Stark shift of selenoformamide at 15 kV/cm

Treat selenoformamide (SMILES NC=[Se]) as a rigid rotor with principal axes a, b and c, ignoring nuclear spin. Its calculated dipole (B3LYP/def2-SVPD) is 4.55 D along the a axis. With no angular momentum about the field, a state is a function of the field's direction n = (x, y, z) in the frame (a, b, c). In GHz, with its rounded rotational constants, a coupling of 0.5034 per D·kV/cm and L = −i n×∇ on the unit sphere,

H = 59.4 L_x² + 4 L_y² + 3.74 L_z² − 34.4x.

Bound its lowest eigenvalue E, and how well 15 kV/cm orients the dipole. All claims are about this model, not about experiment.

Bounds, including derived ones and any figure marked "at least", are rounded outwards (lower ones down, upper ones up). Gaps and percentages come from the printed bounds.

The field term alone gives E ≥ −34.4. To use the kinetic energy, take Barta's bound E ≥ min Hψ/ψ with ψ = exp(k·n). The linear part of this local energy is (7.74k_x − 34.4)x, when k_y = k_z = 0, and the rest is −59.4(n×k)_x² − 4(n×k)_y² − 3.74(n×k)_z². Cancelling the linear part, with k ≈ (4.44, 0, 0), proves E ≥ −79.1, worse than before. The better choice k = (1.8, 0, 0) has

Hψ/ψ ≈ −20.468x − 12.1176y² − 12.96z².

Add 12.961(x² + y² + z² − 1), which is zero, and complete the squares:

12.96(x − 0.7896)² + 0.8434y² + 0.001z² − 21.0418.

Done in exact fractions, this gives E ≥ −21.042.

From above, k = (2.1, 0, 0) has |⟨n⟩| = coth 2|k| − 1/(2|k|) = 0.7623546, with |k| = 2.100000, and energy (0.7623546/2.100000)(3.87·2.1² − 34.4·2.1). Hence E ≤ −20.029.

For a convergent ladder, keep the spherical harmonics up to J, and within the rest replace the field term by its minimum, −34.4. That lowers H and leaves only shell J + 1 coupled; higher shells lie above 3.74(J + 2)(J + 3) − 34.4. At J = 0 the coupled levels solve E = −34.4²/[3(−26.66 − E)], the rest of shell 1 lies at 28.74 and 29.00, and the bound is the least of all these.

J | lower | Ritz (upper) | gap/|E| | time
0 | −38 | 0 | 189% | 4 ms
1 | −27 | −16 | 55% | 4 ms
2 | −20.59 | −19.67 | 4.6% | 5 ms
3 | −20.102 | −20.067 | 0.17% | 5 ms
4 | −20.08980 | −20.08909 | 0.0035% | 6 ms
5 | −20.089620 | −20.089611 | 4.5×10⁻⁵% | 8 ms
6 | −20.089619 | −20.089618 | 5.0×10⁻⁶% | 10 ms

So the exponentials miss E by 4.7% from below and 0.30% from above, and the ladder passes them at J = 2 and J = 3. Second-order perturbation theory, −(34.4²/7.74)/3 = −51.0, is too low by at least 30. Harmonic libration about the field, with quanta 16.04 and 16.59, gives half their sum less 34.4, or −18.09, too high by at least 1.9.

E is concave in the field, and its slope against the relative field is −34.4⟨cos⟩, for the angle between dipole and field. At 14.85 and 15.15 kV/cm it is at least −19.82789 and −20.35178, against at most −20.08961 midway. So (−19.82789 + 20.08961)/0.01 ≤ 34.4⟨cos⟩ ≤ (−20.08961 + 20.35178)/0.01, and for selenoformamide ⟨cos⟩ lies in [0.7608, 0.7622]. The next eigenvalue of this H, 7.74 above E without a field, lies in [7.916457, 7.916463] by the last row's matrices, which is 28.0060 to 28.0061 above it.

Gaps and ratios use the printed bounds unless stated. Intermediate decimals and uncertified values are each rounded from full precision, but the libration estimate uses the printed ones. The comparisons with E use the table's best bounds, which are tighter than the worked exponentials'.